Density-matrix bounds for triplet formylnitrene (CHON) as the C–N bond stretches, (6e, 6o)

The model geometry, chosen for the triplet, is planar Cs, with these bond lengths in Å: C–N 1.36; C–O 1.22; C–H 1.12. Angles: O–C–N 122°, H–C–N 115°. From there C–N is set to r = 1.2, 1.36, 1.6, 2, 2.3, 2.7 and 3.4 Å, the pieces moving rigidly. At each point H is the Coulomb Hamiltonian of 6 electrons in the 6 natural orbitals of a ³A″ CASSCF/cc-pVDZ solution, with 8 inner orbitals (8 a′) kept full. This finite model is defined by its integrals in double precision, and its lower bounds say nothing about the continuum.

Orbitals at 1.36 Å (Cs labels; main atomic weights):
1 (a′): σ(C–N); N 2p 53%, C 2p 28%
2 (a″): π(C–N, C–O); O 2p 46%, C 2p 42%
3 (a″): nonbonding π; N 2p 71%, O 2p 27%
4 (a′): N 2p
5 (a″): π*(C–N, C–O); C 2p 56%, O 2p 27%
6 (a′): σ*(C–N); N 2p 29%, C 2p 29%, C 2s 23%

E(r) is H's lowest triplet eigenvalue, in millihartree (mEh) from −167.674 hartree. The correlation energy will mean its depth below Φ, the high-spin determinant of these orbitals with most weight in that state. How do the lower bounds hold up along this path, and what do they prove about its shape?

Energy bounds are rounded outwards (lower ones down, upper ones up). The gaps and percentages that follow come from the printed numbers, and are rounded up where marked ≤.

⟨H⟩ is linear in the one- and two-electron density matrices (the moments), so its minimum under conditions that every state obeys is a lower bound, here certified in interval arithmetic. The minimizing moments are called the optimum. With annihilators a, occupations n = a†a and their total N, ⟨B†B⟩ ≥ 0 for any linear combination B of monomials aa (D), a†a† (Q) or a†a (G). For aaa (T1) or a†aa (T2), the three-electron terms cancel in ⟨B†B + BB†⟩ ≥ 0. With S_z = S = 1, the sum rules are ⟨X(N↑ − 4)⟩ = ⟨X(N↓ − 2)⟩ = ⟨XS₊⟩ = 0 for X = 1 or a†a.

Full CI gives the trial state Ψ (³A″), which is numerically exact, so the gaps below are the lower bounds' own slack.
r | natural occupations | weight of Φ | correlation energy | E ≤
1.2 Å | 1.99 1.92 1.00 1.00 0.08 0.01 | 0.93 | 79.5 | −51.172
1.36 Å | 1.98 1.90 1.00 1.00 0.10 0.02 | 0.92 | 82.7 | −83.009
1.6 Å | 1.95 1.91 1.00 1.00 0.09 0.05 | 0.92 | 77.4 | −70.618
2 Å | 1.91 1.82 1.00 1.00 0.18 0.09 | 0.85 | 99.2 | −26.098
2.3 Å | 1.91 1.62 1.00 1.00 0.38 0.09 | 0.72 | 132 | −6.448
2.7 Å | 1.92 1.34 1.00 1.00 0.66 0.08 | 0.53 | 185 | 2.290
3.4 Å | 1.92 1.11 1.00 1.00 0.89 0.08 | 0.38 | 259 | 4.758
At 2.7 Å and 3.4 Å, Φ is a poor reference. It may lie well above the Hartree–Fock determinant, which would make the relative gaps there look smaller.

Lower bounds, with each gap as a share of the correlation energy:
r | DQ | DQG | DQG+T1 | DQG+T1+T2
1.2 Å | −162.9 (141%) | −53.73 (3.2%) | −51.540 (0.46%) | −51.223 (0.064%)
1.36 Å | −276.6 (234%) | −86.27 (3.9%) | −83.474 (0.56%) | −83.082 (0.088%)
1.6 Å | −473 (520%) | −74.16 (4.6%) | −71.095 (0.62%) | −70.683 (0.084%)
2 Å | −768 (748%) | −29.15 (3.1%) | −26.452 (0.36%) | −26.138 (0.040%)
2.3 Å | −914 (688%) | −8.68 (1.7%) | −6.684 (0.18%) | −6.470 (0.017%)
2.7 Å | −1038 (562%) | 0.649 (0.89%) | 2.197 (0.050%) | 2.283 (0.0038%)
3.4 Å | −1177 (456%) | 3.335 (0.55%) | 4.746 (0.0046%) | 4.757 (≤ 0.00039%)
mean seconds | 0.2 | 0.4 | 0.6 | 3.5

Next is the DQG optimum, uncertified. An eigenvalue is the least value of a condition's mean square over B with coefficients of norm 1 (– if above −10⁻⁵).
r | DQG gap | largest difference from Ψ's occupations | T1 eigenvalue | T2 eigenvalue | gap closed by T1
1.2 Å | 2.558 | 0.0033 | −0.0020 | −0.0032 | 86%
1.36 Å | 3.261 | 0.0044 | −0.0032 | −0.0047 | 86%
1.6 Å | 3.542 | 0.0059 | −0.0052 | −0.0074 | 87%
2 Å | 3.052 | 0.0057 | −0.012 | −0.017 | 88%
2.3 Å | 2.232 | 0.0059 | −0.017 | −0.024 | 89%
2.7 Å | 1.641 | 0.0060 | −0.022 | −0.029 | 94%
3.4 Å | 1.423 | 0.0060 | −0.025 | −0.031 | 99.2%

At 1.36 Å, Ψ has the leading weights |221100⟩ 0.917, |211110⟩ 0.041, |201120⟩ 0.021 (digits are occupations of that point's natural orbitals, in order). The DQG optimum violates T1, for example on orbitals 1 [σ(C–N)], 3 [nonbonding π] and 6 [σ*(C–N)]. Take B₁ = a₆↓a₆↑a₃↑ and B₂ = a₆↑a₃↓a₁↑ (braces are anticommutators).
rounded mean of | Ψ | DQG
{B₁†, B₁} = n₃↑n₆↑n₆↓ + (1−n₃↑)(1−n₆↑)(1−n₆↓) = 1 − n₃↑ − n₆↑ − n₆↓ + n₃↑n₆↑ + n₃↑n₆↓ + n₆↑n₆↓ | 0.0321 | 0.0333
{B₂†, B₂} = n₁↑n₃↓n₆↑ + (1−n₁↑)(1−n₃↓)(1−n₆↑) | 0.0010 | 0.0005
{B₁†, B₂} = −[n₆↑ + (1−n₆↑)]a†₃↑a†₆↓a₃↓a₁↑ = −a†₃↑a†₆↓a₃↓a₁↑ | −0.0046 | −0.0065
In the last column the cross term's size exceeds the Cauchy–Schwarz limit √(0.0333×0.0005) = 0.0041. For B = B₁ + 4B₂, ⟨B†B + BB†⟩ = 0.0333 + 16×0.0005 − 8×0.0065 = −0.0107, against 0.0113 in Ψ. Alone, this 2×2 block gives E ≥ −86.25, closing 0.6% of the gap.

That optimum also violates T2, for example on orbitals 1 [σ(C–N)], 3 [nonbonding π] and 6 [σ*(C–N)]. Take B₁ = a†₃↓a₆↓a₆↑ and B₂ = a†₃↑a₆↑a₁↑.
rounded mean of | Ψ | DQG
{B₁†, B₁} = (1−n₃↓)n₆↑n₆↓ + n₃↓(1−n₆↑)(1−n₆↓) = n₃↓ − n₃↓n₆↑ − n₃↓n₆↓ + n₆↑n₆↓ | 0.0347 | 0.0360
{B₂†, B₂} = n₁↑(1−n₃↑)n₆↑ + (1−n₁↑)n₃↑(1−n₆↑) | 0.0011 | 0.0006
{B₁†, B₂} = −[n₆↑ + (1−n₆↑)]a†₃↑a†₆↓a₃↓a₁↑ = −a†₃↑a†₆↓a₃↓a₁↑ | −0.0046 | −0.0065
In the last column the cross term's size exceeds the Cauchy–Schwarz limit √(0.0360×0.0006) = 0.0046. For B = B₁ + 4B₂, ⟨B†B + BB†⟩ = 0.0360 + 16×0.0006 − 8×0.0065 = −0.0064, against 0.0155 in Ψ. Alone, this 2×2 block gains next to nothing.

At 1.6 Å, where the DQG gap is largest in mEh, Ψ has the leading weights |221100⟩ 0.921, |201120⟩ 0.033, |021102⟩ 0.016. The DQG optimum violates T1, for example on orbitals 1 [σ(C–N)], 2 [π(C–O)], 5 [π*(C–O)] and 6 [σ*(C–N)]. Take B₁ = a₆↓a₆↑a₂↓ and B₂ = a₆↓a₅↑a₁↓.
rounded mean of | Ψ | DQG
{B₁†, B₁} = n₂↓n₆↑n₆↓ + (1−n₂↓)(1−n₆↑)(1−n₆↓) = 1 − n₂↓ − n₆↑ − n₆↓ + n₂↓n₆↑ + n₂↓n₆↓ + n₆↑n₆↓ | 0.0634 | 0.0597
{B₂†, B₂} = n₁↓n₅↑n₆↓ + (1−n₁↓)(1−n₅↑)(1−n₆↓) | 0.0045 | 0.0014
{B₁†, B₂} = [n₆↓ + (1−n₆↓)]a†₂↓a†₆↑a₅↑a₁↓ = a†₂↓a†₆↑a₅↑a₁↓ | 0.0098 | 0.0123
In the last column the cross term's size exceeds the Cauchy–Schwarz limit √(0.0597×0.0014) = 0.0091. For B = B₁ − 4B₂, ⟨B†B + BB†⟩ = 0.0597 + 16×0.0014 − 8×0.0123 = −0.0163, against 0.0570 in Ψ. Alone, this 2×2 block gains next to nothing.

That optimum also violates T2, for example on orbitals 4 [N 2p] and 5 [π*(C–O)]. For B = a†₅↑a₄↓a₄↑, {B†, B} = n₄↑n₄↓(1−n₅↑) + (1−n₄↑)(1−n₄↓)n₅↑ = n₅↑ + n₄↑n₄↓ − n₄↑n₅↑ − n₄↓n₅↑ has the rounded mean 0.0000 in Ψ, but −0.0009 in that optimum. Alone, this inequality gains next to nothing.

At 3.4 Å, Ψ has the leading weights |221100⟩ 0.379, |211110⟩ 0.307, |201120⟩ 0.271. The DQG optimum violates T2, for example on orbitals 1 [π(C–O)], 2 [σ(C–N)], 5 [σ*(C–N)] and 6 [π*(C–O)]. Take B₁ = a†₂↓a₆↓a₁↓ and B₂ = a†₅↑a₆↓a₁↑.
rounded mean of | Ψ | DQG
{B₁†, B₁} = n₁↓(1−n₂↓)n₆↓ + (1−n₁↓)n₂↓(1−n₆↓) = n₂↓ − n₁↓n₂↓ + n₁↓n₆↓ − n₂↓n₆↓ | 0.002 | 0.001
{B₂†, B₂} = n₁↑(1−n₅↑)n₆↓ + (1−n₁↑)n₅↑(1−n₆↓) | 0.000 | 0.001
{B₁†, B₂} = −[n₆↓ + (1−n₆↓)]a†₁↓a†₅↑a₂↓a₁↑ = −a†₁↓a†₅↑a₂↓a₁↑ | 0.000 | −0.012
In the last column the cross term's size exceeds the Cauchy–Schwarz limit √(0.001×0.001) = 0.001. For B = B₁ + B₂, ⟨B†B + BB†⟩ = 0.001 + 0.001 − 2×0.012 = −0.022, against 0.002 in Ψ. Alone, this 2×2 block, the better of two tried, gives E ≥ 3.551, closing 15% of the gap.

One point's lower bound and another's upper bound enclose E(3.4 Å) − E(1.36 Å), which the trial energies put at 87.767.
conditions | at least | at most | width over that
DQG | 3.335 − (−83.009) = 86.344 | 4.758 − (−86.27) = 91.028 | 5.3%
DQG+T1 | 4.746 − (−83.009) = 87.755 | 4.758 − (−83.474) = 88.232 | 0.54%
DQG+T1+T2 | 4.757 − (−83.009) = 87.766 | 4.758 − (−83.082) = 87.84 | 0.084%
DQG proves that 1.36 Å is the lowest of these points in this orbital space, whereas DQ cannot rule out 1.2 Å, 1.6 Å, 2 Å, 2.3 Å, 2.7 Å or 3.4 Å.